Raising a lower bound a few pairs of Majorana operators at a time: one C–N σ bond of the molecule NC1=NOC1 with its N1–C2 bond stretched to 2.25 Å

The molecule C₂H₄N₂O (SMILES NC1=NOC1, with its heavy atoms numbered from the left), with its N1–C2 bond stretched from 1.35 to 2.25 Å. We keep 2 electrons in 2 localized RHF/6-31G orbitals, and freeze the other 36. Filled in the mean field: 1 = σ(N1–C2). Empty: 2 = σ*(N1–C2).

Let a_p and b_p remove an up and a down electron from orbital p, and E_pq = a_p†a_q + b_p†b_q. Then H = Σ h_pq E_pq + ½ Σ (pq|rs) (E_pq E_rs − δ_qr E_ps) is defined by these rounded integrals, with h_pq = h_qp and (pq|rs) = (qp|rs) = (rs|pq). Any others are set to zero. That can drop small repulsion integrals. With that and the rounding, this H is only a model of the active space. Energies are in millihartree.
h11 = −995, h22 = −711, h12 = 2
(11|11) = 494, (11|22) = 498, (22|22) = 536
(12|12) = 177
(11|12) = −2, (22|12) = 13

Number the spin orbitals so that c_p = a_p and c_(p+2) = b_p. Take the Majorana operators x_j = c_j† + c_j and w_j = c_j† − c_j, the second without its usual factor of i, to keep everything real. They all anticommute, and x_j† = x_j, w_j† = −w_j, x_j² = 1 and w_j² = −1. The occupation of spin orbital j is (1 − x_j w_j)/2. Then H is the average of this sum and its image under the exchange of up and down, j ↔ j + 2:
−1039 + 338.5 x1w1 − 7.5 x1w2 + 7.5 w1x2 + 33.5 x2w2 + 160.5 x1w1x2w2 + 123.5 x1w1x3w3 − x1w2x3w3 + w1x2x3w3 + 249 x1w1x4w4 + 44.25 x1w2x3w4 − 88.5 x1w2w3x4 + 6.5 x1w2x4w4 + 44.25 w1x2w3x4 − 6.5 w1x2x4w4 + 134 x2w2x4w4

E₀ is the lowest energy of this finite-basis H for N↑ = 1 up and N↓ = 1 down electrons. ⟨H⟩ is linear in the moments, the expectation values of products of Majorana operators. As H is real, we can take the state to be real. Then products that are minus their own adjoint have moment zero, and so do those that change N↑ by an odd number. We also average the state over the exchange, so that images have the same moment. Minimizing ⟨H⟩ over all values of the moments that meet a chosen set of necessary conditions is a semidefinite program, and gives a lower bound (the moment or sum-of-squares hierarchy, or bootstrap).

The conditions that we impose are:
- Box bounds: every moment is within ±1.
- The square O†O has ⟨O†O⟩ ≥ 0 for every real combination O of the operators in a chosen basis, so that their moment matrix ⟨A†B⟩ is positive semidefinite. The basis can hold 1 and any product of two Majorana operators. The matrix has two blocks: mixed, for those that change N↑ by one, and same-spin, for the others. A moment enters the program when it first appears in H or in a condition, so a larger basis can bring new unknowns. So we test a candidate on the known part of its matrix, leaving out the operators whose products with it are new moments.
- Sum rules: ⟨(2N↑ − 2)P⟩ = ⟨(2N↓ − 2)P⟩ = 0 for every operator P that the basis can hold, where 2N↑ = 2 − x1w1 − x2w2 and 2N↓ = 2 − x3w3 − x4w4.

This H is small enough to diagonalize, so we do that first. To make a trial state, we take the main kets of the exact lowest state, and optimize and round their amplitudes. This trial state, which we don't normalize, gives an upper bound. Its kets give the occupations of the spin orbitals, whose creators stand in that order.
ψ = 100|1010⟩ − 27|0101⟩
Its energy is U ≈ −1543.638, and its correlation energy, counted from its first ket, is 48. By the gap we mean U minus the lower bound, and by a gain or loss a rise or fall of the lower bound. We also use E₀ to judge our progress and decide when to stop.

We start with these operators in the basis:
Block same-spin: 1, x1w1, x2w2, x3w3, x4w4
The bound is then −1703.0.

At each step we look for single operators or small groups that would rule out the current minimizer, and shortlist them, mainly by cheap estimates that use ψ. We try each candidate by solving again, and keep the one that raises the bound most per operator. Those that we show or work through are picked afterwards: the winner, and a sample that favours large gains and violations. Choices are made before rounding, and ties or very near ties are broken arbitrarily. Gains, losses and computed bounds follow from the rounded gaps, so a very small gain or loss shows as zero. Moments, matrix entries, weights and other diagnostics are each rounded from unrounded values, so they can disagree in the last digits, or show as zero when small. Numbers are computed in floating point unless they are called proved. Proved bounds are rounded outwards, and the windows between them come from the printed numbers, as do percentages. By the minimizer we mean the optimal moments, taken near their analytic centre if they aren't unique.

In tables, O combines the new operators, and perhaps some already in the basis, so that its square has a negative average at the minimizer.

Step 1. The gap is 159.4. We try 22 candidates, and show 8.
The off-diagonal moments that lower the minimizer's energy most, relative to ψ, are ⟨x1w2w3x4⟩ = 1 (0.50 in ψ; coefficient −88.5 in ⟨H⟩, counting every term with this moment), ⟨x1w2x3w4⟩ = −1 (−0.50 in ψ; coefficient 44.25 in ⟨H⟩), ⟨w1x2w3x4⟩ = −1 (−0.50 in ψ; coefficient 44.25 in ⟨H⟩) and ⟨x1w2⟩ = 1 (0.00 in ψ; coefficient −7.5 in ⟨H⟩).
add | O | ⟨O†O⟩ | in ψ | gain
x1w2 | x1w2 − x3w3 − 1 | −3.0 | 1.3 | 22.2
x1w2, w3x4 | w3x4 + 0.8 x1w1 − 0.8 x1w2 + 1 | −5.1 | 1.1 | 29.9
w1x2 | w1x2 + x3w3 + 1 | −3.0 | 1.3 | 22.2
w1x2, w3x4 | w3x4 + 0.8 x1w1 + 0.8 w1x2 + 1 | −5.1 | 1.1 | 22.5
x3x4 | x3w3 − 0.7 x3x4 + 0.7 | −0.82 | 0.77 | 14.6
x3w4 | x1w1 − x3w4 + 1 | −3.0 | 1.3 | 22.2
w3x4 | x1w1 + w3x4 + 1 | −3.0 | 1.3 | 22.2
x1w3, x1x4, w2w3 | x1w3 − x1x4 − w2w3 | −3.0 | 2.0 | 14.7
We keep x1w2.

The dual solution is a certificate: it writes ⟨H⟩ as the bound plus nonnegative terms, such as weighted squares. A term's slack is its value in ψ, so the slacks add up to the gap and show where the bound, or ψ, falls short. In a tight certificate, an operator's square can therefore have a large weight only if the operator nearly annihilates ψ. A certificate's split into squares isn't unique, so squares that we quote in different places can come from different splits.

Step 2. The gap is 137.2. We try 22 candidates, and show 7.
The minimizer has ⟨x1w1⟩ = −0.999 (−0.86 in ψ), ⟨x1w2⟩ = 0.049 (0.00 in ψ; coefficient −7.5 in ⟨H⟩), ⟨x1w1x3w3⟩ = 1 and ⟨x1w2x3w3⟩ = 0. For O = x1w1 + x1w2 + w1w2 − x3w3,
⟨O†O⟩ = 4 − 2⟨x1w2⟩ − 2⟨x1w1x3w3⟩ + 2⟨x1w1⟩ − 2⟨x1w2x3w3⟩ = 4.000 − 0.098 − 2.000 − 1.998 + 0.000 = −0.096, against 0.27 in ψ.
Adding w1w2 gains 0.2.
Other candidates:
add | O | ⟨O†O⟩ | in ψ | gain
x3x4, x3w4 | x3w4 + 0.7 x1w2 − 0.7 x3x4 | −0.82 | 0.066 | 40.9
w3x4 | x1w1 + w3x4 − 0.6 x1w2 + 0.7 | −1.9 | 1.0 | 7.7
x1x3, x1w3, w2x4 | x1w3 + 0.7 x1x3 + 0.7 w2x4 | −0.82 | 0.066 | 71.8
x1x3, w1x3, w2w4 | x1x3 + 0.7 w1x3 + 0.7 w2w4 | −0.82 | 0.066 | 38.9
x1w3, x2x4, w2x4 | w2x4 + 0.7 x1w3 − 0.7 x2x4 | −0.82 | 0.066 | 71.8
x1w3, w2x4, w2w4 | w2x4 + 0.7 x1w3 − 0.7 w2w4 | −0.82 | 0.066 | 71.8
We keep x1x3, x1w3 and w2x4. To see why x1x3 and x1w3 go together, note that x1x3|1010⟩ = −x1w3|1010⟩. So this ket of ψ is annihilated by x1x3 + x1w3. Its square averages to 0.27 in ψ, against 1.0 for x1x3 alone. The new certificate has x1x3 in the square of x1w3 + 0.95 x1x3 + 0.32 w2x4, with weight 138.

Step 3. The gap is 65.4. We try 24 candidates, and show 9.
Off the diagonal, the energy is lowered most by ⟨x1w2x3w4⟩ = −1 (−0.50 in ψ; coefficient 44.25 in ⟨H⟩), ⟨w1x2w3x4⟩ = −1 (−0.50 in ψ; coefficient 44.25 in ⟨H⟩), ⟨w1x2x4w4⟩ = 1 (0.00 in ψ; coefficient −6.5 in ⟨H⟩) and ⟨x1w2⟩ = 0.32 (0.00 in ψ; coefficient −7.5 in ⟨H⟩).
The minimizer has ⟨w1x2x3w3⟩ = −1 (0.00 in ψ; coefficient 1 in ⟨H⟩), ⟨w1x2⟩ = −0.32 (0.00 in ψ; coefficient 7.5 in ⟨H⟩) and ⟨x1w1⟩ = −0.95. For O = x1w3 − x1x4 + w1w3 − w1x4,
⟨O†O⟩ = 4 + 4⟨w1x2⟩ + 4⟨x1w1⟩ + 4⟨w1x2x3w3⟩ = 4.00 − 1.28 − 3.80 − 4.00 = −5.08, against 0.54 in ψ.
Adding x1x4, w1w3 and w1x4 would constrain ⟨w1x2x3w3⟩, whose box-bound term has slack 4. They gain 11.5, and separately they gain 1.3, 0.0 and 7.4.
Other candidates:
add | O | ⟨O†O⟩ | in ψ | gain
w1x2 | x3w3 + 0.8 w1x2 + 0.8 | −1.2 | 0.90 | 6.2
x3x4 | x1w1 − x3w3 + 0.3 x3x4 | −0.10 | 0.090 | 0.8
x3w4 | x1w2 + x3w4 − 0.7 x1w1 − 1 | −1.1 | 1.3 | 3.0
w3x4 | x1w1 + 0.8 w3x4 + 0.8 | −1.2 | 0.90 | 6.2
x1x4, w1x4, x2w3 | w1x4 − 0.7 x1w3 + 0.6 x1x4 + 0.6 x2w3 | −1.8 | 0.57 | 36.1
w1x4, x2w3, w2w3 | x2w3 + 0.7 w2x4 + 0.6 w1x4 − 0.6 w2w3 | −1.8 | 0.57 | 38.1
w1x4, x2w3, w2w4 | x2w3 + w2x4 + 0.6 w1x4 − 0.6 w2w4 | −1.6 | 1.1 | 34.8
w2w4 | x1x3 + 0.7 x1w3 + 0.7 w2w4 | −0.75 | 0.066 | 27.3
We keep w2w4. Note that w2w4|1010⟩ = w2x4|1010⟩. So this ket of ψ is annihilated by w2w4 − w2x4. Its square averages to 0.27 in ψ, against 1.0 for w2w4 alone. The new certificate has w2w4 in the square of w2w4 − 0.96 w2x4 + 0.32 x1x3 − 0.14 x1w3, with weight 70, and its cross terms with w2w4 supply all of the coefficient 44.25 of ⟨x1w2x3w4⟩ in ⟨H⟩.

Step 4. The gap is 38.1. We try 26 candidates, and show 7.
Terms with most slack, taking at most one from each block: 44(1 + ⟨w1x2w3x4⟩) has 22; the square of x4w4 + 0.89 x2w2 + 0.79 x1w2 − 2 with weight 4.8 has 8.
Off the diagonal, the energy is lowered most by ⟨w1x2w3x4⟩ = −1 (−0.50 in ψ; coefficient 44.25 in ⟨H⟩), ⟨w1x2x4w4⟩ = 1 (0.00 in ψ; coefficient −6.5 in ⟨H⟩) and ⟨x1w2⟩ = 0.39 (0.00 in ψ; coefficient −7.5 in ⟨H⟩).
The minimizer has ⟨w1x2x3w3⟩ = −1 (0.00 in ψ; coefficient 1 in ⟨H⟩), ⟨w1x2⟩ = −0.39 (0.00 in ψ; coefficient 7.5 in ⟨H⟩) and ⟨x1w1⟩ = −0.90. For O = x1w1 + 0.8 w3x4 + 0.8,
⟨O†O⟩ = 2.28 + 1.6⟨w1x2x3w3⟩ + 1.6⟨x1w1⟩ + 1.28⟨w1x2⟩ = 2.28 − 1.60 − 1.44 − 0.50 = −1.26, against 0.90 in ψ.
Adding w3x4 would constrain ⟨w1x2x3w3⟩ and ⟨w1x2x4w4⟩, whose box-bound terms have slack 3.8 + 3.8 = 7.6. It gains 5.5.
Other candidates:
add | O | ⟨O†O⟩ | in ψ | gain
w1x2 | x3w3 + 0.8 w1x2 + 0.8 | −1.2 | 0.90 | 5.5
w3w4 | x3w3 − 0.4 x1w2 + 0.4 w3w4 + 1 | −0.10 | 0.59 | 0.7
x1x4 | w2x4 − 0.8 w2w4 + 0.6 x1w3 − 0.5 x1x4 | −0.35 | 0.26 | 3.2
w1w3, x2x4 | w1w3 + 0.7 x1w3 + 0.7 x2x4 | −0.68 | 0.066 | 22.8
w1x4 | x1w3 + 0.7 x1x3 − 0.7 w1x4 | −0.68 | 0.77 | 7.4
w1x4, x2w3, w2w3 | x2w3 + 0.7 w2x4 + 0.6 w1x4 − 0.6 w2w3 | −1.8 | 0.57 | 33.4
We keep w1w3 and x2x4. Note that w1w3|1010⟩ = −x1w3|1010⟩. So this ket of ψ is annihilated by w1w3 + x1w3. Its square averages to 0.27 in ψ, against 1.0 for w1w3 alone. The new certificate has w1w3 in the square of x1w3 + 0.96 w1w3 + 0.63 x2x4 + 0.22 x1x3, with weight 37, and its cross terms with w1w3 supply all of the coefficient 44.25 of ⟨w1x2w3x4⟩ in ⟨H⟩.

Step 5. The gap is 15.26. We try 24 candidates, and show 7.
Terms with most slack: the square of x1w2 + 0.94 x4w4 + 0.65 x2w2 − 1.88 with weight 4.0 has 7.6; 3.8(1 + ⟨w1x2x3w3⟩) has 3.8; 3.8(1 − ⟨w1x2x4w4⟩) has 3.8.
Off the diagonal, the energy is lowered most by ⟨w1x2x4w4⟩ = 1 (0.00 in ψ; coefficient −6.5 in ⟨H⟩), ⟨x1w2⟩ = 0.53 (0.00 in ψ; coefficient −7.5 in ⟨H⟩), ⟨w1x2⟩ = −0.53 (0.00 in ψ; coefficient 7.5 in ⟨H⟩) and ⟨x1w2w3x4⟩ = 0.533 (0.503 in ψ; coefficient −88.5 in ⟨H⟩).
The minimizer has ⟨w1x2x3w3⟩ = −1 (0.00 in ψ; coefficient 1 in ⟨H⟩), ⟨w1x2⟩ = −0.53 (0.00 in ψ; coefficient 7.5 in ⟨H⟩), ⟨x1w1⟩ = −0.85 and ⟨w1x2w3x4⟩ = −0.53. For O = x1w3 − w1x4 + 0.9 w1w3 − 0.6 x2w3,
⟨O†O⟩ = 3.17 + 2⟨w1x2x3w3⟩ + 1.8⟨x1w1⟩ + 2.88⟨w1x2⟩ + 1.2⟨w1x2w3x4⟩ = 3.17 − 2.00 − 1.53 − 1.53 − 0.64 = −2.53, against 1.0 in ψ.
Adding w1x4 and x2w3 would constrain ⟨w1x2x3w3⟩ and ⟨w1x2x4w4⟩, whose box-bound terms have slack 3.8 + 3.8 = 7.6. They gain 14.37, and separately they gain 14.04 and 14.04.
Other candidates:
add | O | ⟨O†O⟩ | in ψ | gain
x1x2 | x1w1 − 0.8 x1x2 − 0.8 x3w3 + 0.6 x1w2 | −0.62 | 0.21 | 6.59
w1x2 | x3w3 + 0.9 w1x2 + 0.8 | −1.5 | 1.1 | 7.50
w3x4 | x1w1 + 0.9 w3x4 + 0.8 | −1.5 | 1.1 | 10.78
x1x4 | w1w3 − 0.9 x1x4 + 0.8 x1w3 | −1.5 | 1.1 | 14.80
x1x4, w1x4 | x1w3 − x1x4 + w1w3 − w1x4 | −5.5 | 0.54 | 15.20
x1x4, w2w3 | x1x4 − w1w3 − 0.9 x1w3 + 0.6 w2w3 | −2.5 | 1.0 | 14.86
We keep x1x4.

If a square averages to −v at the minimizer, forcing it up to zero should raise the bound by about kv²/2, where k is its stiffness. A new operator often gains more than that, since it allows other squares too. One extra solve gives the stiffness of every square: 1/k = gᵀ(∇²Φ)⁻¹g, where g is the gradient of that average with respect to the independent moments, and Φ = −μ Σ log det is the interior-point solver's barrier, summed over the blocks and scalar inequalities, at the central path's point with μ = gap/200. These estimates can be a poor guide, so we leave them out at steps where box bounds account for much of the gap, and out of a step's table, or its set of worked examples, if that has an estimate far above the gap.

Step 6. The gap is 0.459. We try 25 candidates, and show 8.
The minimizer has ⟨x1w2x4w4⟩ = −0.086 (0.00 in ψ; coefficient 6.5 in ⟨H⟩), ⟨x1w1⟩ = −0.86, ⟨w1x2⟩ = 0.025 and ⟨x2w2x4w4⟩ = 0.9963. For O = x2x4 − w2w4 − 0.25 x2x3 − 0.2 x2w3,
⟨O†O⟩ = 2.1025 − 2⟨x2w2x4w4⟩ + 0.4⟨w1x2⟩ + 0.5⟨x1w2x4w4⟩ + 0.1⟨x1w1⟩ = 2.1025 − 1.9926 + 0.0100 − 0.0430 − 0.0860 = −0.0091, against 0.016 in ψ.
Adding x2x3 and x2w3 would give the enlarged matrix the lowest eigenvalue −0.023, whose eigenvector's square has stiffness 1600, which suggests a gain of 0.42. They gain 0.399, and separately they gain 0.155 and 0.244.
Other candidates:
add | lowest eigenvector of the enlarged matrix | eigenvalue −v | eigenvector's square in ψ | k | kv²/2 | gain
w1w2, w3w4 | 0.5 w1w2 + 0.5 x1w2 − 0.4 x3w3 + 0.4 x4w4 + … | −0.026 | 0.0036 | 1300 | 0.44 | 0.214
x1w4 | 0.6 w2x4 − 0.5 w2w4 + 0.3 x1w3 + 0.2 x1w4 + … | −0.020 | 0.018 | 750 | 0.15 | 0.399
w1x4 | 0.6 x1w3 + 0.5 w1w3 + 0.3 w2x4 − 0.2 w1x4 + … | −0.020 | 0.018 | 750 | 0.15 | 0.399
w1w4 | 0.5 w1w4 + 0.5 x1x4 − 0.5 x1w3 − 0.5 w2x4 + … | −0.023 | 0.0024 | 1600 | 0.42 | 0.392
x2w3, w2w3 | 0.5 w2w3 − 0.5 w2x4 − 0.4 x2w3 + 0.3 x2x4 + … | −0.041 | 0.0024 | 500 | 0.42 | 0.399
w2x3 | 0.7 x1w3 + 0.5 w1w3 + 0.4 w2x4 − 0.06 w2x3 + … | −0.0041 | 0.0051 | 13000 | 0.11 | 0.244
w2w3 | 0.5 x1x3 − 0.5 w1w3 − 0.5 x2x4 − 0.06 w2w3 + … | −0.0024 | 0.010 | 34000 | 0.10 | 0.060
We keep x1w4.

With 9 operators added, the bound is −1543.698 and the gap is 0.060. We stop here, because little is left to gain in this way.

Putting every allowed operator into the basis would leave a gap of 0.060.

To see which of the first 5 choices still matter, we take each out of the final basis in turn:
operators | gain when added | loss if removed now
x1w2 | 22.2 | 0.000
x1x3, x1w3, w2x4 | 71.8 | 129.4
w2w4 | 27.3 | 24.24
w1w3, x2x4 | 22.8 | 34.7
x1x4 | 14.80 | 7.78

A cheaper search takes the candidate with the highest score per operator at each step, without trying the others. Let −v be the lowest eigenvalue that the candidate's block would have at the minimizer, and s the average in ψ of that eigenvector's square. From the same start, each score picks up to 9 operators, and stops sooner if it finds no candidate that fits. These are its picks, and the gap after each:
By the violation v: x1w2 → 137.2; w3x4 → 129.5; x1x2 → 55.0; x3w4 → 27.21; w1x2 → 4.61.
By the relative violation v/(v + s): x1w2 → 137.2; w1x2 → 129.8; x3x4 and x3w4 → 27.21; w3x4 → 4.61.
By their product v²/(v + s): x1w2 → 137.2; w1x2 → 129.8; x1x2, w1w2 and x3w4 → 27.21; w3x4 → 4.61.
The search above left 0.060 after 9 operators.

For a proof in whole numbers, we take the conditions that we chose, and leave out operators or split blocks wherever that loses little. We then search for whole numbers near their sum-of-squares certificate for 20⟨H⟩, by lattice reduction and simulated annealing. Each Gram matrix Z below is given by its lower triangle. It is positive semidefinite, since in Gaussian elimination every pivot is positive, and so Σ Z_AB ⟨A†B⟩ ≥ 0.

x1w3: 2325
w1w3: 1573 1377
w2x4: 885 405 1194
w2w4: 113 0 −517 666
x1x3: 600 206 −81 442 538
x2x4: 208 442 −355 0 0 532
x1x4: −75 −75 −35 25 9 −28 6
x1w4: 67 58 50 −30 −10 11 −5 5
Pivots: 2325, 313, 737, 141, 0.37, 0.19, 0.80, 0.32

Sum rules: (2N↑ − 2)(−2424 + 3389 x1w1 − 2156 x3w3 + 20 x3w4 + 130 w3x4 − 2680 x4w4)
Subtract the averages of all these from 20⟨H⟩. For example, these coefficients of 20⟨H⟩ split as follows:
⟨x1w1⟩: 6770 = 4346 (mixed) + 2424 (sum rules)
⟨x1w2⟩: −150 = −150 (mixed)
⟨w1x2⟩: 150 = 150 (mixed)
⟨x1w2x3w3⟩: −20 = −20 (sum rules)
⟨w1x2x3w3⟩: 20 = 150 (mixed) − 130 (sum rules)
⟨x1w2x3w4⟩: 885 = 884 (mixed) + 1 (remainder)
⟨x1w2w3x4⟩: −1770 = −1770 (mixed)
⟨x1w2x4w4⟩: 130 = 150 (mixed) − 20 (sum rules)
⟨w1x2w3x4⟩: 885 = 884 (mixed) + 1 (remainder)
⟨w1x2x4w4⟩: −130 = −130 (sum rules)
The remainder is −24034 + 6599⟨x1w1x2w2⟩ − 98⟨x1w1x3w3⟩ + 144⟨x1w1x4w4⟩ + ⟨x1w2x3w4⟩ + ⟨w1x2w3x4⟩, which by the box bounds is at least −30877.
So E₀ ≥ −30877/20. The computed bound was −1543.698, so this shorter proof gives up 0.152.

With the trial state, we have proved −1543.850 ≤ E₀ ≤ −1543.638, a window of 0.212, or 0.44% of ψ's correlation energy. Our earlier diagonalization gave E₀ ≈ −1543.698, so the lower bound is off by 0.152 and the upper by 0.060.